Three particles on a line with contact forces, of masses 1, 9 and 1

In the 1D continuum (ħ = 1), three particles with masses 1, 9 and 1 have
H = p₁²/2 + p₂²/18 + p₃²/2 − δ(x₁₂) − 4δ(x₁₃) − 2δ(x₂₃).
E is the bottom of the spectrum at zero total momentum, with no exchange symmetry imposed. Here xᵢⱼ = xᵢ − xⱼ.

Final and intermediate bounds are rounded outwards (lower ones down, upper ones up). Percentage gaps come from the printed bounds.

1. Pairs. If the momentum k is conjugate to a separation x, the lowest level of ak² − gδ(x) is −g²/(4a). A sum of such terms is at least the sum of their minima, and repulsions can be dropped. If each particle splits its kinetic energy equally among its pairs, they get a = 5/18, 1/2, 5/18, and E ≥ −(1/(5/18) + 16/(1/2) + 4/(5/18))/4 = −12.5.

2. Better shares. Each of these momenta is conjugate to its pair's separation, and is squared using p₁ + p₂ + p₃ = 0:
k₁₂ = 0.6p₁ − 0.4p₂, k₁₂² = 0.6p₁² + 0.4p₂² − 0.24p₃²
k₁₃ = 0.57p₁ − 0.43p₃, k₁₃² = 0.57p₁² − 0.2451p₂² + 0.43p₃²
k₂₃ = p₂/2 − p₃/2, k₂₃² = −p₁²/4 + p₂²/2 + p₃²/2
The kinetic energy is at least 0.19k₁₂² + 0.839k₁₃² + 0.369k₂₃², term by term:
p₁²: 0.6·0.19 + 0.57·0.839 − (1/4)·0.369 ≤ 1/2
p₂²: 0.4·0.19 − 0.2451·0.839 + (1/2)·0.369 ≤ 1/18
p₃²: −0.24·0.19 + 0.43·0.839 + (1/2)·0.369 ≤ 1/2
So E ≥ −(1/0.19 + 16/0.839 + 4/0.369)/4 ≥ −8.794.

3. Local energy. The kinks of ψ = exp(−0.1(9|x₁₂| + 20|x₁₃| + 18|x₂₃|)) cancel every δ. With the particles in a given order, ψ decays along each gap at a rate that sums the coefficients across it. Let Q = Σ (change of rate at a particle)²/(its mass). With rates in units of 0.1, Hψ/ψ = −0.005Q. Up to symmetry the orders are
123: rates 29, 38; Q = 29² + 9²/9 + 38² = 2294
132: rates 29, 27; Q = 29² + 2² + 27²/9 = 926
213: rates 27, 38; Q = 27²/9 + 11² + 38² = 1646
By Barta's inequality the worst order, 123, gives E ≥ −0.005·2294 = −11.47.

4. The same ψ as a trial state. An order's weight is its relative multiplicity (1 unless marked) over the product of its rates:
Σ weights = 1/1102 + 1/783 + 1/1026 = 47/14877 ≤ 0.0031593,
Σ weights·Q = 2294/1102 + 926/783 + 1646/1026 ≥ 4.8685,
so E ≤ −0.005·4.8685/0.0031593 ≤ −7.705.

Result: −8.794 ≤ E ≤ −7.705. Relative to the trial state's total binding, 7.705, the gaps are 62.2% (equal shares), 14.1% (tuned shares) and 48.9% (local energy). Orders equivalent to 123 hold 28.7% of ψ², and those equivalent to 132, with the largest weight, hold 40.4%.

The same argument bounds each pair of fragments. Their largest Q add up to one of these values, each shown for one split:
23 and 1: 18²/9 + 18² = 360
13 and 2: 20² + 20² = 800
12 and 3: 9² + 9²/9 = 90
So the break-up threshold is at least −0.005·800 = −4, and the cluster is bound by at least 3.705.

Second case. Three particles with masses 1, 1 and 9 have
H = p₁²/2 + p₂²/2 + p₃²/18 − 4δ(x₁₂) − δ(x₁₃) − δ(x₂₃).

1. Pairs. If each particle splits its kinetic energy equally among its pairs, they get a = 1/2, 5/18, 5/18, and E ≥ −(16/(1/2) + 2/(5/18))/4 = −9.8.

2. Better shares. Each of these momenta is conjugate to its pair's separation, and is squared using p₁ + p₂ + p₃ = 0:
k₁₂ = p₁/2 − p₂/2, k₁₂² = p₁²/2 + p₂²/2 − p₃²/4
k₁₃ = 0.4p₁ − 0.6p₃, k₁₃² = 0.4p₁² − 0.24p₂² + 0.6p₃²
k₂₃ = 0.4p₂ − 0.6p₃, k₂₃² = −0.24p₁² + 0.4p₂² + 0.6p₃²
The kinetic energy is at least 0.923k₁₂² + 0.238k₁₃² + 0.238k₂₃², term by term:
p₁²: (1/2)·0.923 + 0.4·0.238 − 0.24·0.238 ≤ 1/2
p₂²: (1/2)·0.923 − 0.24·0.238 + 0.4·0.238 ≤ 1/2
p₃²: −(1/4)·0.923 + 0.6·0.238 + 0.6·0.238 ≤ 1/18
So E ≥ −(16/0.923 + 2/0.238)/4 ≥ −6.435.

3. Local energy. The kinks of ψ = exp(−0.1(20|x₁₂| + 9|x₁₃| + 9|x₂₃|)) cancel every δ. With rates in units of 0.1, Hψ/ψ = −0.005Q. Up to symmetry, with relative multiplicities marked ×, the orders are
123 (×2): rates 29, 18; Q = 29² + 11² + 18²/9 = 998
132: rates 29, 29; Q = 29² + 29² = 1682
By Barta's inequality the worst order, 132, gives E ≥ −0.005·1682 = −8.41.

4. The same ψ as a trial state.
Σ weights = 2/522 + 1/841 = 38/7569 ≤ 0.0050205,
Σ weights·Q = 1996/522 + 1682/841 = 1520/261 ≥ 5.8237,
so E ≤ −0.005·5.8237/0.0050205 ≤ −5.799.

Result: −6.435 ≤ E ≤ −5.799. Relative to the trial state's total binding, 5.799, the gaps are 69.0% (equal shares), 11.0% (tuned shares) and 45.0% (local energy). Orders equivalent to 132 hold 23.7% of ψ², and those equivalent to 123, with the largest weight, hold 76.3%.

The same argument bounds each pair of fragments. Their largest Q add up to one of these values, each shown for one split:
23 and 1: 9² + 9²/9 = 90
12 and 3: 20² + 20² = 800
So the break-up threshold is at least −0.005·800 = −4, and the cluster is bound by at least 1.799.

Third case. Three particles with masses 1, 9 and 1 have
H = p₁²/2 + p₂²/18 + p₃²/2 − 4δ(x₁₂) − δ(x₁₃) − 4δ(x₂₃).

1. Pairs. If each particle splits its kinetic energy equally among its pairs, they get a = 5/18, 1/2, 5/18, and E ≥ −(2·16/(5/18) + 1/(1/2))/4 = −29.3.

2. Better shares. Each of these momenta is conjugate to its pair's separation, and is squared using p₁ + p₂ + p₃ = 0:
k₁₂ = 0.9p₁ − p₂/10, k₁₂² = 0.9p₁² + p₂²/10 − 0.09p₃²
k₁₃ = p₁/2 − p₃/2, k₁₃² = p₁²/2 − p₂²/4 + p₃²/2
k₂₃ = 0.09p₂ − 0.91p₃, k₂₃² = −0.0819p₁² + 0.09p₂² + 0.91p₃²
The kinetic energy is at least 0.509k₁₂² + 0.167k₁₃² + 0.508k₂₃², term by term:
p₁²: 0.9·0.509 + (1/2)·0.167 − 0.0819·0.508 ≤ 1/2
p₂²: 0.1·0.509 − (1/4)·0.167 + 0.09·0.508 ≤ 1/18
p₃²: −0.09·0.509 + (1/2)·0.167 + 0.91·0.508 ≤ 1/2
So E ≥ −(16/0.509 + 1/0.167 + 16/0.508)/4 ≥ −17.230.

3. Local energy. The kinks of ψ = exp(−0.1(36|x₁₂| + 5|x₁₃| + 36|x₂₃|)) cancel every δ. With rates in units of 0.1, Hψ/ψ = −0.005Q. Up to symmetry, with relative multiplicities marked ×, the orders are
123: rates 41, 41; Q = 41² + 41² = 3362
132 (×2): rates 41, 72; Q = 41² + 31² + 72²/9 = 3218
By Barta's inequality the worst order, 123, gives E ≥ −0.005·3362 = −16.81.

4. The same ψ as a trial state.
Σ weights = 1/1681 + 2/2952 = 77/60516 ≤ 0.0012724,
Σ weights·Q = 3362/1681 + 6436/2952 = 3085/738 ≥ 4.1802,
so E ≤ −0.005·4.1802/0.0012724 ≤ −16.426.

Result: −16.81 ≤ E ≤ −16.426. Relative to the trial state's total binding, 16.426, the gaps are 78.4% (equal shares), 4.9% (tuned shares) and 2.3% (local energy). Orders equivalent to 123 hold 46.8% of ψ², and those equivalent to 132, with the largest weight, hold 53.2%.

The same argument bounds each pair of fragments. Their largest Q add up to one of these values, each shown for one split:
23 and 1: 36²/9 + 36² = 1440
13 and 2: 5² + 5² = 50
So the break-up threshold is at least −0.005·1440 = −7.2, and the cluster is bound by at least 9.226.